A decomino in the magnetic field B = 2

· · · ■ ·
· · · ■ ■
· ■ ■ ■ ·
■ ■ ■ ■ ·

These unit squares have the origin at the picture's lower left corner. Bound the lowest eigenvalue λ₁ of the continuum (−i∇ − A)², with curl A = B and hard walls.

Bounds, including that on |A|, are rounded outwards (lower ones down, upper ones up). Percentages come from the printed bounds.

The flux is 2×10/2π = 3.18 quanta. Take A = B(0.1x − 0.5y + 0.5, 0.5x − 0.1y − 1.1).

hull corner | A/B | squared
(0, 0) | (0.5, −1.1) | 1.46
(4, 0) | (0.9, 0.9) | 1.62
(5, 2) | (0, 1.2) | 1.44
(5, 3) | (−0.5, 1.1) | 1.46
(4, 4) | (−1.1, 0.5) | 1.46
(3, 4) | (−1.2, 0) | 1.44
(0, 1) | (0, −1.2) | 1.44

So |A| ≤ 1.28B, and by the triangle inequality no √λₙ moves faster than 1.28 per unit of B. If the bound so carried for level n exceeds Ritz value n − 1, Lehmann–Goerisch restores tight lower bounds below n. Each step thus spends at least one level. At B = 0, where Lehmann–Goerisch starts the chain from Liu's bound on a higher level, 3.4177 ≤ λ₁ ≤ 3.4179. Each row carries one bound to the next field, checks it against the Ritz value below it, and encloses λ₁ there.

at the old B | new B | carried bound | Ritz | λ₁
λ₃₀ ≥ 48.79 | 0.02 | (√48.79 − 0.0256)² ≥ 48.43 | λ₂₉ ≤ 46.98 | 3.417 to 3.418
λ₂₈ ≥ 45.91 | 0.04 | (√45.91 − 0.0256)² ≥ 45.56 | λ₂₇ ≤ 44.51 | 3.417 to 3.419
λ₂₆ ≥ 43.43 | 0.06 | (√43.43 − 0.0256)² ≥ 43.09 | λ₂₅ ≤ 42.19 | 3.418 to 3.419
λ₂₄ ≥ 40.98 | 0.08 | (√40.98 − 0.0256)² ≥ 40.65 | λ₂₃ ≤ 39.73 | 3.418 to 3.419
λ₂₁ ≥ 37.99 | 0.1 | (√37.99 − 0.0256)² ≥ 37.67 | λ₂₀ ≤ 37.15 | 3.418 to 3.419
λ₂₀ ≥ 36.73 | 0.32 | (√36.73 − 0.2816)² ≥ 33.39 | λ₁₉ ≤ 32.84 | 3.427 to 3.428
λ₁₉ ≥ 32.62 | 0.36 | (√32.62 − 0.0512)² ≥ 32.03 | λ₁₈ ≤ 31.57 | 3.429 to 3.430
λ₁₈ ≥ 31.35 | 0.46 | (√31.35 − 0.128)² ≥ 29.93 | λ₁₇ ≤ 29.50 | 3.437 to 3.438
λ₁₆ ≥ 28.63 | 0.5 | (√28.63 − 0.0512)² ≥ 28.08 | λ₁₅ ≤ 27.57 | 3.440 to 3.441
λ₁₅ ≥ 27.41 | 0.64 | (√27.41 − 0.1792)² ≥ 25.56 | λ₁₄ ≤ 25.29 | 3.455 to 3.456
λ₁₄ ≥ 25.13 | 0.68 | (√25.13 − 0.0512)² ≥ 24.61 | λ₁₃ ≤ 24.23 | 3.460 to 3.461
λ₁₃ ≥ 24.10 | 0.8 | (√24.10 − 0.1536)² ≥ 22.61 | λ₁₂ ≤ 22.27 | 3.476 to 3.477
λ₁₂ ≥ 22.17 | 0.9 | (√22.17 − 0.128)² ≥ 20.98 | λ₁₁ ≤ 20.70 | 3.492 to 3.493
λ₁₁ ≥ 20.65 | 1.06 | (√20.65 − 0.2048)² ≥ 18.83 | λ₁₀ ≤ 18.61 | 3.520 to 3.521
λ₁₀ ≥ 18.57 | 1.16 | (√18.57 − 0.128)² ≥ 17.48 | λ₉ ≤ 17.31 | 3.541 to 3.542
λ₉ ≥ 17.25 | 1.34 | (√17.25 − 0.2304)² ≥ 15.38 | λ₈ ≤ 15.25 | 3.581 to 3.583
λ₈ ≥ 15.19 | 1.4 | (√15.19 − 0.0768)² ≥ 14.59 | λ₇ ≤ 14.35 | 3.596 to 3.598
λ₇ ≥ 14.29 | 1.48 | (√14.29 − 0.1024)² ≥ 13.52 | λ₆ ≤ 13.36 | 3.617 to 3.618
λ₆ ≥ 13.30 | 1.68 | (√13.30 − 0.256)² ≥ 11.49 | λ₅ ≤ 11.32 | 3.674 to 3.676
λ₅ ≥ 11.27 | 1.8 | (√11.27 − 0.1536)² ≥ 10.26 | λ₄ ≤ 10.06 | 3.712 to 3.713
λ₄ ≥ 10.00 | 2 | (√10.00 − 0.256)² ≥ 8.446 | λ₃ ≤ 8.213 | 3.78037 to 3.78066

After 21 steps with 1616 quintic functions (17 s), 3.78037 ≤ λ₁ ≤ 3.78066, a width of 0.080% of the magnetic shift, which is about 3.78066 − 3.4177 = 0.36296. Also 6.126 ≤ λ₂ ≤ 6.129 and 8.147 ≤ λ₃ ≤ 8.213. The Landau bound λ₁ ≥ B reaches 53% of λ₁, and the diamagnetic bound, which is the field-free 3.4177, reaches 90%. Uncertified, the field-free state has the position covariance C ≈ [0.335, 0.027; 0.027, 0.145], so its shift B² det C/tr C ≈ 0.399 in the best linear gauge is 1.10 times the true one.